Lowest level of a polyomino of 15 squares with hard, free and attractive walls

· · · · A B
C D E F G H
I J K L M ·
N O · · · ·

In the union of these 15 unit squares, a particle has the energy ∫|∇ψ|² + ∮αψ², so that ∂ψ/∂n + αψ = 0 on the boundary. Here α = −1.5 along the bottom of NO; α = 0 (free, or Neumann) along the left of CIN, the right of M and the top of AB; and α = ∞ (hard, ψ = 0) on every other wall. Bound the lowest eigenvalue λ, in the continuum, and decide its sign. Where is the coarse lower bound's slack?

Bounds are rounded outwards (lower ones down, upper ones up). Gaps come from the printed numbers.

Along a straight run of squares, the energy per unit probability is at least the lowest level of an interval with the same length and end coefficients.

direction | runs | length | α at the ends | level ≥
along x | AB | 2 | ∞, ∞ | 2.4674
along x | CDEFGH | 6 | 0, ∞ | 0.0685
along x | IJKLM | 5 | 0, 0 | 0
along x | NO | 2 | 0, ∞ | 0.6168
along y | AGM | 3 | 0, ∞ | 0.2741
along y | BH | 2 | 0, ∞ | 0.6168
along y | CIN, DJO | 3 | −1.5, ∞ | −2.2489
along y | EK, FL | 2 | ∞, ∞ | 2.4674

No square's two runs are cheaper than I's, so slicing gives λ ≥ −2.2489.

From above, try a piecewise bilinear ψ with these corner values:

 ·  ·  ·  ·  0  0  0
 0  0  0  0  0  0  0
 1  1  0  0  0  0  0
 4  3  0  0  0  0  ·
20 14  0  ·  ·  ·  ·

Summed over A to O, ∫|∇ψ|² = (0 + 0 + 6 + 4 + 0 + 0 + 0 + 0 + 40 + 34 + 0 + 0 + 0 + 1192 + 736)/6 = 1006/3 and ∫ψ² = (0 + 0 + 12 + 4 + 0 + 0 + 0 + 0 + 202 + 52 + 0 + 0 + 0 + 4372 + 988)/36 = 2815/18. The integral of ψ² is 1072/3 where α = −1.5. So λ ≤ −3612/2815 ≤ −1.283.

Hersch's method gives each shared edge its own number p, and adds p∫ψ² over that edge to the energy on one side and −p∫ψ² on the other, which changes nothing in total. Each square then separates into intervals with these Robin coefficients at their ends (α at walls), and λ is at least the lowest square's level. The table gives each interval's two coefficients and its ground state, with rounded constants and coordinates measured within the square, and adds up the exact levels, each rounded down.

square | x ends: ground state | y ends: ground state | level ≥
A | (∞, 1.284): sin(2.12x) | (−2.438, 0): cosh(2.47(1−y)) | 4.4781 − 6.1154 = −1.6373
B | (−1.284, ∞): sinh(0.950(1−x)) | (−0.598, 0): cosh(0.859(1−y)) | −0.9020 − 0.7385 = −1.6405
C | (0, 0.559): cos(0.685x) | (−1.62, ∞): sinh(1.45(1−y)) | 0.4687 − 2.1069 = −1.6382
D | (−0.559, 0.798): sinh(0.438(1−x) + 0.62) | (−1.441, ∞): sinh(1.20(1−y)) | −0.1920 − 1.4456 = −1.6376
E | (−0.798, 2.158): sinh(0.500(1−x) + 0.24) | (−1.425, ∞): sinh(1.18(1−y)) | −0.2505 − 1.3887 = −1.6392
F | (−2.158, 1.67): cosh(2.17(1−x) + 1.0) | (0.311, ∞): sin(1.75(1−y)) | −4.6888 + 3.0519 = −1.6369
G | (−1.67, 2.322): sinh(1.65(1−x) + 0.89) | (−0.134, 2.438): sin(1.04(1−y) + 0.40) | −2.7200 + 1.0806 = −1.6394
H | (−2.322, ∞): sinh(2.27(1−x)) | (∞, 0.598): sin(1.88y) | −5.1678 + 3.5303 = −1.6375
I | (0, 0.731): cos(0.764x) | (−1.497, 1.62): sinh(1.49(1−y) + 1.6) | 0.5830 − 2.2222 = −1.6392
J | (−0.731, 2.502): sinh(0.191(1−x) + 0.076) | (−1.279, 1.441): sinh(1.27(1−y) + 1.4) | −0.0365 − 1.6026 = −1.6391
K | (−2.502, 1.86): cosh(2.51(1−x) + 0.95) | (∞, 1.425): sin(2.16y) | −6.2848 + 4.6441 = −1.6407
L | (−1.86, 2.027): sinh(1.86(1−x) + 1.6) | (∞, −0.311): sin(1.34y) | −3.4448 + 1.8044 = −1.6404
M | (−2.027, 0): cosh(2.09(1−x)) | (∞, 0.134): sin(1.65y) | −4.3681 + 2.7282 = −1.6399
N | (0, 0.774): cos(0.781x) | (−1.5, 1.497): cosh(1.50(1−y) + 3.4) | 0.6098 − 2.2505 = −1.6407
O | (−0.774, ∞): sin(0.805(1−x)) | (−1.5, 1.279): cosh(1.51(1−y) + 1.2) | 0.6481 − 2.2869 = −1.6388

Hence λ ≥ −1.6407, set by K and N. Subdividing tightens this. Each row below uses the optimal p on its grid for the lower bound, and Rayleigh–Ritz with piecewise biquadratic functions for the upper one. The best trial state's kinetic energy is 2.85. Graded parts grow as 1:3:5:… from both ends.

parts per side | numbers p | functions | lower | upper | gap/kinetic energy | time
1 | 20 | 54 | −1.6402 | −1.6227 | 0.61% | 10 ms
2 equal | 100 | 230 | −1.6384 | −1.6353 | 0.11% | 30 ms
4 graded | 440 | 942 | −1.63721 | −1.63634 | 0.031% | 40 ms
8 graded | 1840 | 3806 | −1.63679 | −1.63657 | 0.0077% | 0.2 s
16 graded | 7520 | 15294 | −1.636654 | −1.636595 | 0.0021% | 1.0 s

The attraction pulls λ below zero, which the bilinear trial state is the first to prove.

With undivided squares, the best p makes all 15 levels equal, and their Lagrange multipliers act as probabilities. On the best trial state the 15 inequalities have a total slack of −1.636595 − (−1.6402) ≈ 0.0036. The shares, uncertified, are:

square | multiplier | trial probability | slack
N | 77.4% | 77.6% | 0.3%
O | 17.4% | 17.3% | 8.9%
I | 3.8% | 3.9% | 0.3%
J | 1.1% | 1.0% | 77.6%
D | 0.1% | <0.1% | 1.4%
K | <0.1% | <0.1% | 10.8%
E | <0.1% | <0.1% | 0.6%
the other eight together | 0.2% | 0.2% | 0.1%